Lower bounds from smaller clusters, for d d μ⁻ μ⁻

Four point charges move in continuous three-dimensional space, with H = Σ pᵢ²/2mᵢ + Σᵢ<ⱼ qᵢqⱼ/rᵢⱼ and ħ = 1. Particles 1 to 4 are d, d, μ⁻, μ⁻, with charges +1, +1, −1, −1 and masses 17.75, 17.75, 1, 1 in muon masses, so that energies are in muonic hartree. Only Coulomb forces act, and nothing decays. E is the bottom of the spectrum, at zero total momentum, with identical particles symmetric in space. Labels such as 13 name groups of particles. Bound E by splitting H.

Bounds are rounded outwards (lower ones down, upper ones up), with the hydrogen molecules' inverse masses rounded down. Gaps, and percentages of them, come from the printed numbers.

If H is split into pieces, E is at least the sum of their ground energies. An attraction −g/r with kinetic energy νk²/2, where the momentum k is conjugate to the separation, has the ground energy −g²/(2ν). An isolated pair has ν = 1/mᵢ + 1/mⱼ:
attracting pairs | g | ν | energy alone
13, 14, 23, 24 | 1 | 1/17.75 + 1 | −0.4733

Drop the repulsions (12, 34) and divide each particle's kinetic energy equally among its attractions. Rounded down, the pairs get ν₁₃ = ν₁₄ = ν₂₃ = ν₂₄ = 0.5281, so E ≥ −½[4 × 1/0.5281] ≥ −3.7872. Tuning the shares was found to gain under 1%.

At zero total momentum p₁ can be eliminated, and any combination Σcₙpₙ with cⱼ − cᵢ = 1 (and c₁ = 0) is conjugate to the separation of i and j. A semidefinite program picks
k₁₃ = 0.21p₂ + p₃ + 0.12p₄, ν₁₃ = 0.637
k₁₄ = 0.21p₂ + 0.12p₃ + p₄, ν₁₄ = 0.637
k₂₃ = −0.21p₂ + 0.79p₃ − 0.09p₄, ν₂₃ = 0.637
k₂₄ = −0.21p₂ − 0.09p₃ + 0.79p₄, ν₂₄ = 0.637
To three decimals, Σνk² is 0.112p₂² + 1.049p₃² + 1.049p₄² + 0.112p₂·p₃ + 0.112p₂·p₄ + 0.125p₃·p₄, and twice the kinetic energy is 0.113p₂² + 1.056p₃² + 1.056p₄² + 0.113p₂·p₃ + 0.113p₂·p₄ + 0.113p₃·p₄. Unrounded, the latter minus the former is positive semidefinite. So E ≥ −½[4 × 1/0.637] ≥ −3.1398.

A triple can also keep part of a repulsion. Each takes a positive part of the kinetic form, which fixes its three ν (rounded here, with their shares of the isolated values; the rest of each is spent in triples that lack that pair). Its energy is at least inf (hφ)/φ for its Hamiltonian h and any φ > 0 (Barta). Here log φ is a polynomial of 255 terms in compactified distances, and Bernstein expansions verify the infimum. With optimized shares:
134 (and likewise 234): potential −0.46/r₁₃ − 0.46/r₁₄ + 0.5/r₃₄, with ν₁₃ = 0.3290 (31%), ν₁₄ = 0.3290 (31%), ν₃₄ = 0.2834 (14%). Its pair 13 alone would have −0.3216, and the triple is above −0.32541.
123 (and likewise 124): potential −0.54/r₁₃ − 0.54/r₂₃ + 0.5/r₁₂, with ν₁₃ = 0.5731 (54%), ν₂₃ = 0.5731 (54%), ν₁₂ = 0.0015 (1.3%). Its pair 13 alone would have −0.2544, and the triple is above −0.32234.
So E ≥ −2 × 0.32541 − 2 × 0.32234 ≥ −1.2955.

Alternatively, keep all six forces. At each distance R of its nuclei, a hydrogen molecule's electrons lie above the clamped curve W(R), which includes 1/R and is bounded below separately. Let −ε(s) be the resulting lower bound on the nuclear motion sk²/2 + W, so that ε(0) = 1.1746. Let 3 and 4 play the molecule's electrons, with an inverse mass of at least a = 1, and keep only the relative motion of 1 and 2, whose inverse masses, rounded down, add up to ν = 0.11266. Scaling gives s = ν/a ≥ 0.11, and E ≥ −ε/a = −1.0857/1 ≥ −1.0857. Better, give a share θ of the whole potential to this molecule, with a = 0.9994, and the rest to a second, of opposite charges, in which 1 and 2 play the electrons, with inverse mass b = 0.02633. What is left lets the nuclei vibrate with s = (0.11266 − 2b)/a ≥ 0.06 and (2 − 2a)/b ≥ 0.045. So E ≥ −1.1066θ²/a − 1.1149(1 − θ)²/b, whose maximum, near θ = 0.975, is at least −1.0791.

From above, 200 correlated Gaussians give E ≤ −1.0365, in ball arithmetic. Relative to that energy:
pieces | E ≥ | gap | seconds
pairs, equal shares | −3.7872 | 265% | –
pairs, mixed momenta | −3.1398 | 203% | 0.02
triples | −1.2955 | 25% | 38
one hydrogen molecule | −1.0857 | 4.7% | –
two hydrogen molecules | −1.0791 | 4.1% | –
Thus −1.0791 ≤ E ≤ −1.0365, from the row for two hydrogen molecules. Triples close 88% of the gap that pairs leave.

The rest is uncertified. The triples' own trial energies add up to −1.2844, so up to about 4.3% of their gap comes from bounding them, and the rest from the splitting. With the repulsions dropped, the best triples would give about −2.99. In the Gaussian state the repulsion is 0.563 (12) and 0.493 (34), or 50% of the pairs' gap of 2.1033. Each triple's mean in that state exceeds its bound. The last column is the loss, relative to |E|, of the best splitting without that triple and its copies.
triple | mean | excess, over all copies | loss without it
134 (×2) | −0.22766 | 0.19550 | 38%
123 (×2) | −0.29064 | 0.06340 | 91%

The relaxations' optimal ⟨1/r⟩, beside the Gaussian state's:
pairs | coupling | pairs' optimum | triples' optimum | Gaussians
12 | +1 | dropped | 0.49 | 0.563
13, 14, 23, 24 | −1 | 1.57 | 0.82 | 0.782
34 | +1 | dropped | 0.23 | 0.493